12 repelling beads joined by 15 springs into two beads bridged by strands of 3, 3, 3, 3 and 3 springs

Classical beads a to l move in three dimensions. Each of the springs ab, af, ah, aj, al, bc, cd, de, dg, di, dk, ef, gh, ij, kl has the energy r²/2, and each of the 66 pairs of beads adds 1/r, r being their distance. Springs can cross. Enclose the lowest energy E₀.

Bounds are rounded outwards (lower ones down, upper ones up), the best c down, and energies in other dimensions up. Unless stated otherwise, gaps come from the printed bounds.

For any w > 0, 1/r ≥ m(w) − wr²/2 with m = (3/2)w^(1/3), and equality at w = 1/r³. Giving each pair a weight w leaves Σ m(w) plus a quadratic form in the positions, with the matrix Ω = L − L(w), where L is the springs' graph Laplacian and L(w) that of the weights. So Ω ⪰ 0 proves E₀ ≥ Σ m(w).

Equal weights. The degrees are 5, 2, 2, 5, 2, 2, 2, 2, 2, 2, 2, 2, and det(λ − L) = λ(λ − 1)⁴(λ − 3)⁴(λ − 6)(λ² − 8λ + 10). Its lowest nonzero root, 1, must cover the eigenvalue 12w of L(w), so w = 0.08333 (rounded down) and E₀ ≥ 43.24.

Paths. There are 15, 30, 21 pairs at graph distances D = 1, 2, 3. Try w = c/D³. By Cauchy–Schwarz a pair's r² is at most D times the sum of r² along a shortest path, so it loads each spring there by c/D², shared equally among such paths. The loads, divided by c, are
ab af ah aj al cd de dg di dk: 1 + 5/4 + (21/5)/9 = 2.7167
bc ef gh ij kl: 1 + 2/4 + (21/5)/9 = 1.9667
Loads up to 1 keep Ω ⪰ 0, so c ≈ 0.3681. The unrounded c gives m ≈ 1.0750, 0.5375, 0.3583 and E₀ ≥ 39.77. Testing Ω directly allows c = 0.5167, for 44.53.

Free weights. E is convex in the Gram matrix of the beads, so its minimum in 11 dimensions is easy to find, and its unrounded distances give the best w, here rounded down.
pairs | D | r | w | m | r in 3D
ab af ah aj al cd de dg di dk | 1 | 1.536 | 0.276 | 0.9766 | 1.55
bc ef gh ij kl | 1 | 1.256 | 0.504 | 1.1937 | 1.29
ac ae ag ai ak bd df dh dj dl | 2 | 2.162 | 0.0989 | 0.6937 | 2.19
bf bh bj bl ce cg ci ck eg ei ek fh fj fl gi gk hj hl ik jl | 2 | 2.383 | 0.0738 | 0.6292 | 1.79–2.89
ad | 3 | 1.843 | 0.159 | 0.8126 | 1.86
be bg bi bk cf ch cj cl eh ej el fg fi fk gj gl hi hk il jk | 3 | 2.694 | 0.0511 | 0.5566 | 2.20–3.17
Ω has the diagonal 2.967, 0.622, 0.622, 2.967, 0.622, 0.622, 0.622, 0.622, 0.622, 0.622, 0.622, 0.622, and exact elimination finds only the positive pivots 2.97, 0.445, 0.118, 0.02, 0.411, 0.0009, 0.366, 0.0008, 0.275, 0.0006, 0.006. So E₀ ≥ 47.20. Weights of 14 digits (<0.01 s) give 47.21, and with the best of 150 descents in 3D,
47.21 ≤ E₀ ≤ 48.32.

Relative to the upper bound, the gap is 11% with equal weights, 18% with paths, 7.8% with the best c and 2.3% with free weights. The relaxed optimum spans 5 dimensions (numerically), with Σx² = 5.68, 5.68, 5.68, 5.68, 5.64 along its principal axes. The trial has Σx² = 11.6, 11.6, 5.85. Of the gap, from unrounded values, 0.1% is the quadratic form Ω, and the tangents lose 99.9%, led by the rows of bf (66.3%) and be (33.2%). The best energies found in 1D (69.43) and in 2D (51.63) obey the same bound.